Lehmann's and Ritz's bounds from two functions for a linear rotor in an axial field

A linear rotor has H = L² + V with V = 4 cos θ + cos³θ, in units of its rotational constant. E₀ < E₁ < … are its levels with L_z = 2. Enclose E₀ and E₁ with 2 × 2 matrices.

Bounds, including those on roots, are rounded outwards (lower ones down, upper ones up). Percentage gaps come from the rounded numbers as printed.

Writing ψ = f(θ) sin²θ e^(2iϕ) turns H into −∇² + V on f, where ∇²f = f″ + 5f′ cot θ, with weight sin⁵θ, and V gains the constant 6. With c = cos θ ∈ [−1, 1] and the constant 6 included, V = c³ + 4c + 6.

Without V, level n is n(n + 5). Since
  V − 1 = c³ + 4c + 5 = (c + 1)[(c − 1/2)² + 19/4] ≥ 0
min–max gives E₂ ≥ 14 + 1 = 15.

Put K = H − 15, and take χ₁ = 1 and χ₂ = c. Then Kχ₁ = c³ + 4c − 9 and Kχ₂ = c⁴ + 4c² − 3c. Averaging over the normalized measure, ⟨cⁿ⁺²⟩/⟨cⁿ⟩ = (n + 1)/(n + 7) and odd moments vanish, so ⟨c²⟩ = 1/7, ⟨c⁴⟩ = 1/21, ⟨c⁶⟩ = 5/231 and ⟨c⁸⟩ = 5/429. Then
  A₁₁ = (χ₁, Kχ₁) = ⟨c³ + 4c − 9⟩ = −9
  A₁₂ = (χ₁, Kχ₂) = ⟨c⁴ + 4c² − 3c⟩ = 1/21 + 4/7 = 13/21
  A₂₂ = (χ₂, Kχ₂) = ⟨c⁵ + 4c³ − 3c²⟩ = −3/7
  B₁₁ = (Kχ₁, Kχ₁) = ⟨c⁶ + 8c⁴ − 18c³ + 16c² − 72c + 81⟩ = 5/231 + 8/21 + 16/7 + 81 = 6444/77
  B₁₂ = (Kχ₁, Kχ₂) = ⟨c⁷ + 8c⁵ − 12c⁴ + 16c³ − 48c² + 27c⟩ = −4/7 − 48/7 = −52/7
  B₂₂ = (Kχ₂, Kχ₂) = ⟨c⁸ + 8c⁶ − 6c⁵ + 16c⁴ − 24c³ + 9c²⟩ = 5/429 + 40/231 + 16/21 + 9/7 = 6704/3003
and the overlaps are S = [[1, 0], [0, 1/7]]. A is negative definite, with determinant 1532/441.

Write E = 15 − s. Ritz's det(A + sS) = 0 is 63s² − 756s + 1532 = 0, with roots of at least 9.417 and 2.582. Lehmann's det(B + sA) = 0 is 602459s² − 8109453s + 22830300 = 0, with roots of at most 9.451 and 4.01. The latter is Ritz's method for 1/K on the vectors Kχ, and gives lower bounds on E₀ and E₁, since K has no third negative level.

So 5.549 ≤ E₀ ≤ 5.583 and 10.990 ≤ E₁ ≤ 12.418, gaps of 0.53% and 22% of the numerical spacing. The uncertified numerical values are 5.5638 and 11.9470.